Local-energy lower bounds in the S sector of charges −2, −1, +5 with masses 1, 2, 12

Particles 1, 2 and 3 have charges −2, −1, +5 and masses 1, 2, 12, and move in continuous space. With ħ = 1,
H = p₁²/2 + p₂²/4 + p₃²/24 − 10/r₁ − 5/r₂ + 2/r₁₂,
where r₁ and r₂ are measured from particle 3 and p₃ = −p₁ − p₂.
The S sector has L = 0 and even parity. Its continuum starts at E∞ = −46.15384615…, the 1s energy of the pair (1, 3), whose reduced mass is about 0.9231. Bound the bottom E₁ of its spectrum from below without knowing any higher level, with gaps relative to the binding energy B = E∞ − E₁.

Bounds and the final range are rounded outwards (lower ends down, upper ends up). Gaps come from the printed numbers.

Barta's inequality. Take φ = exp(−S), which needn't be normalizable. Writing ψ = φf gives ⟨H⟩ = ∫ |φ|² Σᵢ|∇ᵢf|²/(2mᵢ) + ⟨Hφ/φ⟩, so E₁ is at least the infimum of the local energy Hφ/φ = V + Σᵢ(ΔᵢS − |∇ᵢS|²)/(2mᵢ). The poles of the potential V cancel if S's slope in each distance is exactly that pair's reduced mass times its attraction, here (12/13) × 10, (12/7) × 5 and −(2/3) × 2. That gives S₀ = (120/13)r₁ + (60/7)r₂ − (4/3)r₁₂ and, with θᵢ the angle at particle i,
Hφ/φ = −18814/273 + (160/13) cos θ₁ + (40/7) cos θ₂ − (600/91) cos θ₃.
This is least on a straight line, since a stationary triangle would need all three cosines' coefficients to share a strict sign. With particle 1, 2 or 3 in the middle it is −3202/39, −18814/273 or −12094/273, so E₁ ≥ −3202/39. Dropping the repulsion and p₃² gives −75, which is better. From above, 140 Hylleraas terms give E₁ ≤ −57.254, which sets the scale B ≈ 11.10.

Cubic corrections. Take S = S₀ + P/(ℓ² + r₁² + r₂²) with ℓ = 0.4, where the cubic P leaves those slopes unchanged wherever two particles meet. Hφ/φ is concave in P, so the best P solves a convex problem. Its terms were dropped one at a time, always the one least missed on a sample of triangles. The table admits them in the reverse order, and gives the best bound so far:
term added | E₁ ≥ | gap/B
r₂(r₁² − r₁₂²) | −3202/39 | 2.2
r₁₂² | −75.2 | 1.6
r₁³ | −69.9 | 1.1
r₂³ | −68.8 | 1.0
r₁₂³ | −66.6 | 0.84
[r₁r₂(r₁ + r₂ − r₁₂) + r₁₂(r₁² + r₂²)/2] | −66.52 | 0.83
r₁(r₂² − r₁₂²) | −64.5 | 0.65
r₁² | −64.38 | 0.64
r₁₂(r₁² − r₂²) | −63.81 | 0.59
r₂² | −63.66 | 0.58
With all the terms, ℓ = 0.04 gives −66.23, ℓ = 0.1 gives −65.11 and ℓ = 0.9 gives −64.93.

Certificates. Clearing denominators turns Hφ/φ − E into a polynomial of degree 11, and its Bernstein coefficients are checked to be nonnegative on boxes of size and shape that cover all triangles, however large. With P's coefficients rounded, which can cost a little,
P = 0.25r₁₂² − 1.2r₂(r₁² − r₁₂²) proves E₁ ≥ −75.4;
P = 0.58r₁₂² − 1.2r₁³ − 0.71r₂³ − 0.58r₂(r₁² − r₁₂²) proves E₁ ≥ −68.9;
P = 0.4r₁² + 0.51r₁₂² − 2.7r₁³ − 3.6r₂³ − 1.1r₁₂³ − 1.9r₁(r₂² − r₁₂²) − 1.1r₂(r₁² − r₁₂²) − 1.4r₁₂(r₁² − r₂²) + 1.6[r₁r₂(r₁ + r₂ − r₁₂) + r₁₂(r₁² + r₂²)/2] proves E₁ ≥ −64.08. On a few triangles, the local energy of S₀ compares as follows with that for the last P, whose three parts use the unrounded slopes:
r₁, r₂, r₁₂ | Hφ/φ for S₀ | S's three slopes | V | terms linear in S | quadratic term | Hφ/φ
0.1, 0.2, 0.1 | −82.1 | 9.21, 7.01, −0.376 | −105.0 | 116.3 | −67.9 | −56.6
0.1, 0.2, 0.2 | −62.5 | 9.16, 7.28, 0.0286 | −115.00 | 117.92 | −62.47 | −59.55
0.1, 0.5, 0.4 | −82.1 | 9.17, 5.23, 0.895 | −105.00 | 107.65 | −52.29 | −49.64
0.2, 0.1, 0.1 | −68.9 | 8.45, 8.22, −0.700 | −80.0 | 79.3 | −61.5 | −62.2
0.2, 0.3, 0.4 | −53.8 | 8.58, 6.77, 0.480 | −61.7 | 54.6 | −56.4 | −63.5
0.2, 1, 1 | −62.7 | 9.31, 5.05, 0.780 | −53.0 | 52.9 | −57.9 | −58.0
0.4, 0.5, 0.1 | −82.1 | 8.82, 5.65, −0.518 | −15.0 | 26.4 | −58.9 | −47.5
0.5, 0.2, 0.4 | −63.6 | 6.35, 8.49, −0.0133 | −40.00 | 35.29 | −45.75 | −50.46

What holds the cubic bound down at ℓ = 0.4. The dual optimum (uncertified) is a distribution over the triangles where Hφ/φ is least. Each row merges nearby triangles and shows the heaviest:
weight | r₁, r₂, r₁₂
54% | 0.174, 0.267, 0.371
19% | 0.0938, 0.0938, ≈ 0 (flat)
11% | 0.195, 0.029, 0.166 (flat)
6% | infinitely large, as 1.00 : 1.00 : ≈ 0 (flat)
6% | infinitely large, as ≈ 0 : 1.00 : 1.00 (flat)
4% | ≈ 0, 0.196, 0.196 (flat)
< 1% | all others

Higher degrees. Take S = S₀ + P/(ℓ² + r₁² + r₂²)ⁿ, with P of degree 2n + 1 and ℓ from a coarse scan:
n | coefficients | ℓ | E₁ ≥ | gap/B | seconds
1 | 10 | 0.4 | −63.66 | 0.58 | 1
2 | 40 | 0.2 | −58.35 | 0.099 | 5
3 | 98 | 0.2 | −57.435 | 0.016 | 30
So −57.435 ≤ E₁ ≤ −57.254. The binding energy lies between 11.100 and 11.282.